Which solvable potential comes closest to the Tietz potential?

In the continuum in three dimensions, H = −½∇² + V(r) in atomic units, with V(r) = −60/(r(1 + r)²). With n radial nodes, bound the levels (n = 1, ℓ = 2), (n = 2, ℓ = 1), (n = 0, ℓ = 4) and (n = 2, ℓ = 3) by pointwise comparison with solvable potentials. Errors, in brackets, are relative to the binding energy.

Bounds are rounded outwards (lower ones down, upper ones up). Errors and the gap come from the printed numbers.

Let U be V plus the centrifugal term. If U − W ≥ c everywhere, min–max puts each level above c plus W's level, and U − W ≤ c puts it below. Each c is proved in interval arithmetic, for rounded parameters. Only some of the forms tried are listed. On each side the last is the best, leaving aside any that barely improves on a simpler one. Errors are measured from the middle of the node count's interval.

For n = 1, ℓ = 2, U = −60/(r(1 + r)²) + 3/r², and a validated node count gives −35.622 < E < −35.621.
- The Eckart form, W = ½[s(s − 1)α²/sinh²(αr) − bα coth(αr)], has the level ½[−b²/(2n + 2s)² − α²(n + s)²] if b > 2α(n + s)². With α = 1.8, s = 2.94 and b = 113: W = 9.239832/sinh²(1.8r) − 101.7 coth(1.8r) and U − W ≥ 91.877, tightest at r ≈ 0.50. Adding ½[−(113/7.88)² − 7.092²] ≈ −127.9675 gives E ≥ −36.10 (1.3%).
- The Coulomb form, W = ½[s(s − 1)/r² − b/r], has the level ½[−b²/(2n + 2s)²]. With s = 3 and b = 103: W = 3/r² − 51.5/r and U − W ≤ 53.35, tightest at r ≈ 0.31. Adding ½[−(103/8)²] ≈ −82.88 gives E ≤ −29.5 (17%).
- Eckart, with α = 1.4, s = 3 and b = 110: W = 5.88/sinh²(1.4r) − 77 coth(1.4r) and U − W ≤ 77.54, tightest at r ≈ 0.30. Adding ½[−(110/8)² − 5.6²] ≈ −110.21 gives E ≤ −32.6 (8.5%).
- From above, the search found no gain from moving s away from 3 in the Coulomb form.
The gap is 9.8%. This is how far the two best curves lie from U:
r | 0.086 | 0.28 | 0.41 | 0.56 | 0.73
probability inside r | 2% | 15% | 48% | 85% | 98%
Eckart, below | 1.89 | 0.74 | 0.13 | 0.06 | 0.72
Eckart, above | 24.52 | 0.04 | 0.75 | 2.27 | 3.48

For n = 2, ℓ = 1, U = −60/(r(1 + r)²) + 1/r², and a validated node count gives −38.038 < E < −38.037.
- Eckart, with α = 1.9, s = 1.98 and b = 117: W = 3.502422/sinh²(1.9r) − 111.15 coth(1.9r) and U − W ≥ 97.976, tightest at r ≈ 0.46. Adding ½[−(117/7.96)² − 7.562²] ≈ −136.615 gives E ≥ −38.64 (1.6%).
- Coulomb, with s = 2 and b = 103: W = 1/r² − 51.5/r and U − W ≤ 53.35, tightest at r ≈ 0.31. Adding ½[−(103/8)²] ≈ −82.88 gives E ≤ −29.5 (22%).
- Eckart, with α = 1.4, s = 2 and b = 111: W = 1.96/sinh²(1.4r) − 77.7 coth(1.4r) and U − W ≤ 78.12, tightest at r ≈ 0.27 and ∞. Adding ½[−(111/8)² − 5.6²] ≈ −111.94 gives E ≤ −33.8 (11%).

For n = 0, ℓ = 4, U = −60/(r(1 + r)²) + 10/r², and a validated node count gives −6.1579 < E < −6.1578.
- Eckart, with α = 1.4, s = 4.61 and b = 87.5: W = 16.309258/sinh²(1.4r) − 61.25 coth(1.4r) and U − W ≥ 59.6232, tightest at r ≈ 0.79. Adding ½[−(87.5/9.22)² − 6.454²] ≈ −65.8594 gives E ≥ −6.237 (1.3%).
- Coulomb, with s = 5 and b = 80.7: W = 10/r² − 40.35/r and U − W ≤ 28.206, tightest at r ≈ 0.62. Adding ½[−(80.7/10)²] ≈ −32.562 gives E ≤ −4.35 (29%).
- Eckart, with α = 1.3, s = 5 and b = 98.7: W = 16.9/sinh²(1.3r) − 64.155 coth(1.3r) and U − W ≤ 64.24, tightest at r ≈ 0.59 and 6.0. Adding ½[−(98.7/10)² − 6.5²] ≈ −69.833 gives E ≤ −5.59 (9.2%).

For n = 2, ℓ = 3, U = −60/(r(1 + r)²) + 6/r², and a validated node count gives −1.903 < E < −1.902.
- Eckart, with α = 1.1, s = 3.5 and b = 83.2: W = 5.29375/sinh²(1.1r) − 45.76 coth(1.1r) and U − W ≥ 44.682, tightest at r ≈ 0.24 and 1.6. Adding ½[−(83.2/11)² − 6.05²] ≈ −46.906 gives E ≥ −2.23 (17%).
- Eckart, with α = 1, s = 4 and b = 84.5: W = 6/sinh²(r) − 42.25 coth(r) and U − W ≤ 42.263, tightest at r ≈ 0.83 and 12. Adding ½[−(84.5/12)² − 6²] ≈ −42.7925 gives E ≤ −0.52 (73%).

By these comparisons, the step from (n = 2, ℓ = 1) up to (n = 1, ℓ = 2) is between −2.3 and 6.1, which leaves their order open.